Bounds on the magnetization curve of the spin-1/2 Heisenberg antiferromagnet on a partly triangle-decorated martini lattice, J = (1, 1, 1, 1)

Spins 1/2 sit on the infinite martini lattice with an extra site joined to both ends of each bond of one kind. Its 2D cell has seven sites (A, B1 to B3, C1 to C3), and B2(−1,1) is B2 shifted by (−1,1) cells. Each cell's twelve bonds form four symmetry classes:
class 1, J₁ = 1: B1–B2(−1,1), B1–B3(0,1), B2–B3(1,0) (original bonds, making triangles)
class 2, J₂ = 1: A–B1, A–B2, A–B3 (original bonds, making three-arm stars)
class 3, J₃ = 1: B1–C1, B2–C2, B3–C3 (making dimers)
class 4, J₄ = 1: A–C1, A–C2, A–C3 (making three-arm stars)
H = Σ J Sᵢ·Sⱼ − h Σ Sᶻᵢ counts each bond once, with ħ = 1. Bound the ground-state energy per site e at every h ≥ 0, and the field h* at which all spins become polarized.

Decimal bounds and ranges are rounded outwards (lower ends down, upper ends up). Gaps and the trial energy's size come from the rounded bounds.

Let c₁, c₂, c₃, c₄ be the mean of ⟨S·S⟩ over each class, and m that of ⟨Sᶻ⟩, which by site letter is m = (1/7)m(A) + (3/7)m(B) + (3/7)m(C). Then e = (3/7)c₁ + (3/7)c₂ + (3/7)c₃ + (3/7)c₄ − hm. A piece with total spin T has Tᶻ ≤ T, so any rising line under its levels, plotted against T, is an operator inequality in Tᶻ. Averaged over the piece's symmetry copies, it holds for these means in any state. S₁, S₂, … are a piece's spins as listed, and a sum of spins shares its letter with its quantum number.

The bond B1–B2(−1,1) has levels −3/4, 1/4 at T = 0, 1, so c₁ ≥ max[−3/4, 2m(B) − 3/4].
The bond A–B1 likewise gives c₂ ≥ max[−3/4, m(A) + m(B) − 3/4].
The bond B1–C1 likewise gives c₃ ≥ max[−3/4, m(B) + m(C) − 3/4].
The bond A–C1 likewise gives c₄ ≥ max[−3/4, m(A) + m(C) − 3/4].
(a) On the triangle {A, B1, C1}, T = S₁+S₂+S₃ gives S₁·S₂ + S₁·S₃ + S₂·S₃ = (1/2)T(T+1) − 9/8. Its lowest level for each T is −3/4, 3/4 at T = 1/2, 3/2, and Tᶻ averages to m(A) + m(B) + m(C). So
  c₂ + c₃ + c₄ ≥ max[−3/4, (3/2)m(A) + (3/2)m(B) + (3/2)m(C) − 3/2].
(b) The triangle {B1, B3(0,1), B2(−1,1)} has the levels of (a), and Tᶻ averages to 3m(B). So
  3c₁ ≥ max[−3/4, (9/2)m(B) − 3/2].
(c) On the bow tie {A, B1, C1, B2, C2}, K = S₂+S₃, L = S₄+S₅, M = K+L and T = S₁+M give S₁·M + S₄·S₅ + S₂·S₃ = (1/2)T(T+1) − (1/2)M(M+1) + (1/2)L(L+1) + (1/2)K(K+1) − 15/8. Its lowest level for each T is −3/2, −1, 3/2 at T = 1/2, 3/2, 5/2, and Tᶻ averages to m(A) + 2m(B) + 2m(C). So
  2c₂ + 2c₃ + 2c₄ ≥ max[−3/2, (1/2)m(A) + m(B) + m(C) − 7/4, (5/2)m(A) + 5m(B) + 5m(C) − 19/4].

Minimizing e under these, with c₁ ≤ 1/4, c₂ ≤ 1/4, c₃ ≤ 1/4, c₄ ≤ 1/4, |m(A)| ≤ 1/2, |m(B)| ≤ 1/2 and |m(C)| ≤ 1/2, gives a broken line:
h | optimal c₁, c₂, c₃, c₄ | optimal m(A), m(B), m(C) | e ≥
0 to 1/2 | −1/4, 1/4, −1/4, −3/4 | −1/2, 1/6, 1/3 | −3/7 − (1/7)h
1/2 to 3/4 | −1/4, 1/6, −1/12, −3/4 | −1/2, 1/6, 1/2 | −11/28 − (3/14)h
3/4 to 27/11 | −1/4, −11/60, −1/12, −17/60 | −1/30, 1/6, 1/2 | −12/35 − (59/210)h
27/11 to 27/7 | 0, −1/6, 1/12, −5/12 | −1/6, 1/3, 1/2 | −3/14 − (1/3)h
above 27/7 | 1/4, 1/4, 1/4, 1/4 | 1/2, 1/2, 1/2 | 3/7 − (1/2)h
As e is concave in h, and its slope is at least −1/2, only the corners need proof, each by a positive combination of the inequalities:
  h = 0: e = (3/7)(c₂ + c₃ + c₄) + (3/7)c₁ ≥ −9/28 − 3/28 = −3/7
  h = 1/2: e = (1/28)m(A) + (3/7)c₁ + (3/28)(4c₂ + 4c₃ + 4c₄ − m(A) − 2m(B) − 2m(C)) ≥ −1/56 − 3/28 − 3/8 = −1/2
  h = 3/4: e = (3/28)(−m(C)) + (5/14)c₁ + (1/28)(2c₁ − 3m(B)) + (3/28)(4c₂ + 4c₃ + 4c₄ − m(A) − 2m(B) − 2m(C)) ≥ −3/56 − 5/56 − 1/28 − 3/8 = −31/56
  h = 27/11: e = (9/14)(−m(C)) + (15/154)(2c₂ + 2c₃ + 2c₄ − 3m(A) − 3m(B) − 3m(C)) + (3/14)(2c₁ − 3m(B)) + (9/154)(4c₂ + 4c₃ + 4c₄ − m(A) − 2m(B) − 2m(C)) ≥ −9/28 − 45/154 − 3/14 − 9/44 = −159/154
  h = 27/7: e = (9/14)(−m(C)) + (3/98)(2c₂ + 2c₃ + 2c₄ − 3m(A) − 3m(B) − 3m(C)) + (3/14)(2c₁ − 3m(B)) + (9/98)(4c₂ + 4c₃ + 4c₄ − 5m(A) − 10m(B) − 10m(C)) ≥ −9/28 − 9/98 − 3/14 − 171/196 = −3/2

Trial states give upper bounds. In the cone state the spins have azimuth 0° at A, 120° at B1, 120° at B2, 240° at B3, 240° at C1, 240° at C2, 120° at C3, advancing by 0° and 120° per cell along the axes, and one polar angle θ. So e ≤ −(3/14) sin²θ + (3/7) cos²θ − (1/2)h cos θ, which is least at cos θ = (7/18)h, up to 1.
State 1 has each class-3 bond at its lowest level with T = Tᶻ = 0, and the other spins up: c₁ = 0, c₂ = 0, c₃ = −3/4, c₄ = 0 and m = 1/14, so e ≤ −9/28 − (1/14)h.
State 2 has A down and the rest up: c₁ = 1/4, c₂ = −1/4, c₃ = 1/4, c₄ = −1/4 and m = 5/14, so e ≤ −(5/14)h.
State 3 has all spins up: c₁ = 1/4, c₂ = 1/4, c₃ = 1/4, c₄ = 1/4 and m = 1/2, so e ≤ 3/7 − (1/2)h.

The pieces are added one at a time below. Gaps are relative to 0.321, the size of the trial energy at h = 0. The last column is what the inequalities allow once e is at most the trial energy, before that is rounded.
h | e ≥ from bonds | with (a) | with (b) | with (c) | e ≤ | gap | m over its saturated value
0 | −1.286 | −0.643 | −0.429 | −0.429 | −0.321 (state 1) | 34% | ≤ 0.58
1 | −1.286 | −0.858 | −0.691 | −0.624 | −0.392 (state 1) | 72% | ≤ 0.78
2 | −1.358 | −1.072 | −0.953 | −0.905 | −0.714 (state 2) | 60% | 0.28 to 0.85
3 | −1.500 | −1.286 | −1.286 | −1.215 | −1.071 (state 3) | 45% | 0.46 to 1.00

Above h = 27/7 the lower bound equals the polarized state's energy, so h* ≤ 27/7. The cone is lower than that state up to h = 18/7. Small tilts εu, with u = 7, −2, −3, −2, −1, −1, −1 on A, B1, B2, B3, C1, C2, C3 and reversed with each step along the first axis, do better. As Σ(uᵢ − uⱼ)² is 50, 262, 6 and 192 by class, they change a cell's energy by ε²/2 times hΣSᵢuᵢ² − ΣJSᵢSⱼ(uᵢ − uⱼ)² = (69/2)h − 255/2, which is negative for h < 85/23. So 3.695 ≤ h* ≤ 3.858.